27 free fermions in a polyomino of 15 squares

A B C · · ·
D E F G H I
J K L M N O

A to O are unit squares. Spinless fermions fill the lowest 27 levels λₙ of the continuum −∇² in their union, which has hard walls. Bound each level and the total energy. Is Weyl's two-term formula a bound?

Bounds are rounded outwards (lower ones down, upper ones up). Gaps and percentages come from the printed numbers.

With area 15, the Li–Yau bound on the sum is 2π×27²/15 ≥ 305.3. Cutting the region into rectangles, and freeing each side that isn't entirely wall, lowers every level. A rectangle's levels are π² times the sum of (half-waves/length)² along x and y:

piece | size | hard on | levels/π²
ABCDEFJKL | 3×3 | left, bottom, top | (1/6)² + (1/3)² = 5/36; (1/2)² + (1/3)² = 13/36; (1/6)² + (2/3)² = 17/36; (1/2)² + (2/3)² = 25/36; (5/6)² + (1/3)² = 29/36; (1/6)² + 1 = 37/36; (5/6)² + (2/3)² = 41/36; (1/2)² + 1 = 5/4; (7/6)² + (1/3)² = 53/36; (5/6)² + 1 = 61/36; (1/6)² + (4/3)² = 65/36; (7/6)² + (2/3)² = 65/36; (1/2)² + (4/3)² = 73/36; (7/6)² + 1 = 85/36; (3/2)² + (1/3)² = 85/36; (5/6)² + (4/3)² = 89/36; too high: (3/2)² + (2/3)² = 97/36
GHIMNO | 3×2 | right, bottom, top | (1/6)² + (1/2)² = 5/18; (1/2)² + (1/2)² = 1/2; (5/6)² + (1/2)² = 17/18; (1/6)² + 1 = 37/36; (1/2)² + 1 = 5/4; (7/6)² + (1/2)² = 29/18; (5/6)² + 1 = 61/36; (1/6)² + (3/2)² = 41/18; (7/6)² + 1 = 85/36; (1/2)² + (3/2)² = 5/2; (3/2)² + (1/2)² = 5/2; too high: (5/6)² + (3/2)² = 53/18

Hard partitions raise every level:

piece | size | levels/π²
ABCDEFJKL | 3×3 | (1/3)² + (1/3)² = 2/9; (1/3)² + (2/3)² = 5/9; (2/3)² + (1/3)² = 5/9; (2/3)² + (2/3)² = 8/9; (1/3)² + 1 = 10/9; 1 + (1/3)² = 10/9; (2/3)² + 1 = 13/9; 1 + (2/3)² = 13/9; (1/3)² + (4/3)² = 17/9; (4/3)² + (1/3)² = 17/9; 1 + 1 = 2; (2/3)² + (4/3)² = 20/9; (4/3)² + (2/3)² = 20/9; 1 + (4/3)² = 25/9; (4/3)² + 1 = 25/9; (1/3)² + (5/3)² = 26/9; (5/3)² + (1/3)² = 26/9; too high: (2/3)² + (5/3)² = 29/9
GHIMNO | 3×2 | (1/3)² + (1/2)² = 13/36; (2/3)² + (1/2)² = 25/36; (1/3)² + 1 = 10/9; 1 + (1/2)² = 5/4; (2/3)² + 1 = 13/9; 1 + 1 = 2; (4/3)² + (1/2)² = 73/36; (1/3)² + (3/2)² = 85/36; (2/3)² + (3/2)² = 97/36; (4/3)² + 1 = 25/9; too high: (5/3)² + (1/2)² = 109/36

Crouzeix–Raviart levels μₙ on triangles of diameter at most h give 1/λₙ ≤ 1/μₙ + (0.1893h)² (Liu). This proves λ₃₃ ≥ 33.5, which lets the Lehmann–Goerisch method turn 32 piecewise polynomial Ritz functions into lower bounds. Level by level, there are four lower bounds and two upper ones:

n | ≥ cut | ≥ enclosing 6×3 box | ≥ Liu | ≥ Lehmann | ≤ Ritz | ≤ partitioned
1 | 1.37 | 1.37 | 1.89 | 1.89912 | 1.89913 | 2.20
2 | 2.74 | 2.19 | 3.10 | 3.10798 | 3.10799 | 3.57
3 | 3.56 | 3.56 | 4.35 | 4.36288 | 4.36289 | 5.49
4 | 4.66 | 4.66 | 5.39 | 5.40912 | 5.40913 | 5.49
5 | 4.93 | 5.48 | 6.12 | 6.14255 | 6.14256 | 6.86
6 | 6.85 | 5.48 | 8.12 | 8.14550 | 8.14551 | 8.78
7 | 7.95 | 6.85 | 9.04 | 9.08498 | 9.08500 | 10.97
8 | 9.32 | 7.95 | 10.28 | 10.33846 | 10.33847 | 10.97
9 | 10.14 | 8.77 | 10.91 | 10.96622 | 10.96623 | 10.97
10 | 10.14 | 10.14 | 11.37 | 11.43384 | 11.43386 | 12.34
11 | 11.24 | 10.96 | 12.34 | 12.41130 | 12.41131 | 14.26
12 | 12.33 | 10.96 | 13.77 | 13.84956 | 13.84957 | 14.26
13 | 12.33 | 11.24 | 14.18 | 14.25609 | 14.25610 | 14.26
14 | 14.53 | 12.33 | 15.55 | 15.66689 | 15.66691 | 18.65
15 | 15.90 | 14.25 | 16.79 | 16.89918 | 16.89921 | 18.65
16 | 16.72 | 14.25 | 18.34 | 18.50479 | 18.50481 | 19.74
17 | 16.72 | 14.53 | 18.97 | 19.14150 | 19.14153 | 19.74
18 | 17.82 | 16.72 | 19.60 | 19.73920 | 19.73921 | 20.02
19 | 17.82 | 17.82 | 20.79 | 21.00032 | 21.00041 | 21.94
20 | 20.01 | 17.82 | 21.23 | 21.41350 | 21.41354 | 21.94
21 | 22.48 | 18.64 | 22.81 | 23.06187 | 23.06194 | 23.31
22 | 23.30 | 18.64 | 23.33 | 23.54080 | 23.54097 | 26.60
23 | 23.30 | 19.73 | 24.27 | 24.53846 | 24.53864 | 27.42
24 | 23.30 | 20.01 | 24.77 | 25.03863 | 25.03882 | 27.42
25 | 24.39 | 21.93 | 26.68 | 26.96456 | 26.96508 | 27.42
26 | 24.67 | 21.93 | 27.15 | 27.41496 | 27.41571 | 28.52
27 | 24.67 | 23.30 | 28.03 | 28.40281 | 28.40315 | 28.52

Below, bracketing sums the cut and partitioned columns, and the finer Liu row and the last row sum theirs. The other rows are separate runs. Rows with a polynomial degree use Lehmann–Goerisch and Ritz, on meshes that are plain or graded towards the re-entrant corners. Liu's totals are compared with the last upper bound.

method | size | total ≥ | total ≤ | gap/upper | time
bracketing | 2 and 2 pieces | 383 | 451 | 15% | –
Liu, h = 0.35 | 684 edges | 374.4 | – | 11% | 0.1 s
Liu, h = 0.088 | 11376 edges | 419.1 | – | 0.86% | 2.6 s
degree 2 | 205 functions | no bound, as Ritz value 32 is 35.40 | 438.1 | – | 10 ms
degree 3 | 487 functions | 417.6 | 423.6 | 1.4% | 50 ms
degree 3, graded | 589 functions | 418.6 | 423.4 | 1.1% | 70 ms
degree 5, graded | 1991 functions | 422.7350 | 422.7377 | 0.00064% | 0.2 s

With perimeter 18, Weyl's (15λ − 18√λ)/(4π) = n − 1/2 gives 2.20, 3.50, 4.69, 5.83, 6.93, 8.00, 9.06, 10.1, 11.1, 12.1, 13.1, 14.1, 15.1, 16.1, 17.1, 18.1, 19.1, 20.0, 21.0, 22.0, 22.9, 23.9, 24.8, 25.8, 26.7, 27.7, 28.6. It is over 0.6% too high for n = 1, 2, 3, 4, 5, 9, 10, 11, 12, 13, 14, 15, 18, 20, 22, 23, 24, 26 and 27 and over 0.6% too low for n = 6, 8, 16, 21 and 25, so it bounds the levels from neither side. Its total is 430.